Closed-form bounds for an acyclic C₁₄H₁₆ non-Kekulé diradical in the Hubbard model

The molecule is C₁₄H₁₆, with the SMILES [CH2]C(=C)C(=CC=C)C(=C)C([CH2])=CC=C. Its 14 carbons, numbered in that order, have one π orbital each, and the 13 bonds are 1–2–3, 4–5–6–7, 8–9, 10–11, 12–13–14, 2–4, 4–8, 8–10 and 10–12. The Hamiltonian is H = −t Σ hᵢⱼ + U Σ nᵢ↑nᵢ↓, where hᵢⱼ = Σσ (c†ᵢσ cⱼσ + h.c.) hops along a bond. Here t = 1 and U = 12, so energies are in units of t.

We bracket E₀, the lowest energy of this finite lattice model with 14 π electrons, from the bond graph and its spectrum. Working figures are rounded, while bounds come from interval arithmetic.

Bounds are rounded outwards (lower ones down, upper ones up), and working figures to the nearest. Gaps and percentages come from the printed bounds.

The graph is bipartite, with the seven atoms 1, 3, 4, 6, 9, 10 and 13 on one sublattice and seven on the other, so by Lieb's theorem the ground state has spin 0. Its adjacency matrix A has two zero eigenvalues, and the others are ±x, where y = x² solves y⁶ − 13y⁵ + 62y⁴ − 136y³ + 139y² − 57y + 6 = 0. So x = 2.2705, 1.8231, 1.4142, 1.3078, 0.8089 and 0.3955. Dropping the repulsion gives E₀ ≥ −2Σx ≥ −16.041.

At half filling the repulsion equals 6Σ(nᵢ − 1)². Give each atom all of its repulsion and half of each hop. Its d neighbours act as one orbital with hopping √d/2, so that star's lowest energy is 3 − √(9 + d). With six of degree 1, four of degree 2 and four of degree 3, E₀ ≥ −6×0.1623 − 4×0.3167 − 4×0.4642 = −4.0974.

Langer and Mattis's bound splits H − 42 by spin, into two copies of Tσ + 3Σsᵢ(nᵢσ − ½), where Tσ is one spin's hopping and sᵢ = 2nᵢ,−σ − 1 = ±1 is conserved. With s the diagonal matrix of those signs, each is at least −½tr√(A² + 9 − 3(As + sA)). Changing sign on one sublattice reverses only the last term, so by concavity it can be dropped:
E₀ ≥ 42 − tr√(A² + 9) ≈ 42 − 2(3.7623 + 3.5105 + 3.3166 + 3.2727 + 3.1071 + 3.0260) − 2×3 = −3.9904, and the certified bound is E₀ ≥ −3.991.

For upper bounds, let the two spins fill the negative levels of −A with opposite staggered potentials ±Δ. At Δ = 5.8, with ω = √(x² + Δ²), each eigenvalue ±x contributes −x²/ω to the hopping energy and Δ/ω to the total staggered moment.

x | eigenvalues | ω | x²/ω | Δ/ω
2.2705 | 2 | 6.229 | 0.828 | 0.931
1.8231 | 2 | 6.080 | 0.547 | 0.954
1.4142 | 2 | 5.970 | 0.335 | 0.972
1.3078 | 2 | 5.946 | 0.288 | 0.975
0.8089 | 2 | 5.856 | 0.112 | 0.990
0.3955 | 2 | 5.813 | 0.027 | 0.998
0.0000 | 2 | 5.800 | 0.000 | 1.000

The hopping energy is −4.274, and the moment per atom is m = 0.9743. Each atom's double occupancy is (1 − mᵢ²)/4, and uneven moments only lower the total, so this spin-density wave's repulsion is at most 42(1 − m²) ≈ 2.131, and E₀ ≤ −2.142. A self-consistent unrestricted determinant reaches −2.148, with |n↑ − n↓| = 0.99 (1, 3, 7, 9, 11, 14), 0.97 (5, 6, 12, 13) and 0.96 (2, 4, 8, 10) on the atoms in brackets.

A product of singlets puts the two-electron ground state on 2–3, 4–5, 6–7, 8–9, 10–12 and 13–14 (6 − √40 = −0.3246 each), and leaves one electron on each of atoms 1 and 11. The other seven bonds average to zero, so E₀ ≤ −1.947.

With the unrestricted determinant, −3.991 ≤ E₀ ≤ −2.148, a gap of 86% of that state's binding energy from separate atoms. The ground state is also a trial state at any other U′, with energy E₀ + (U′ − 12)D, where D = Σ⟨nᵢ↑nᵢ↓⟩. Langer and Mattis's bound is −6.779 at U′ = 6 and −1.289 at U′ = 40, so (−1.289 + 2.148)/28 ≤ D ≤ (−2.148 + 6.779)/6. The mean double occupancy D/14 therefore lies between 0.002 and 0.056.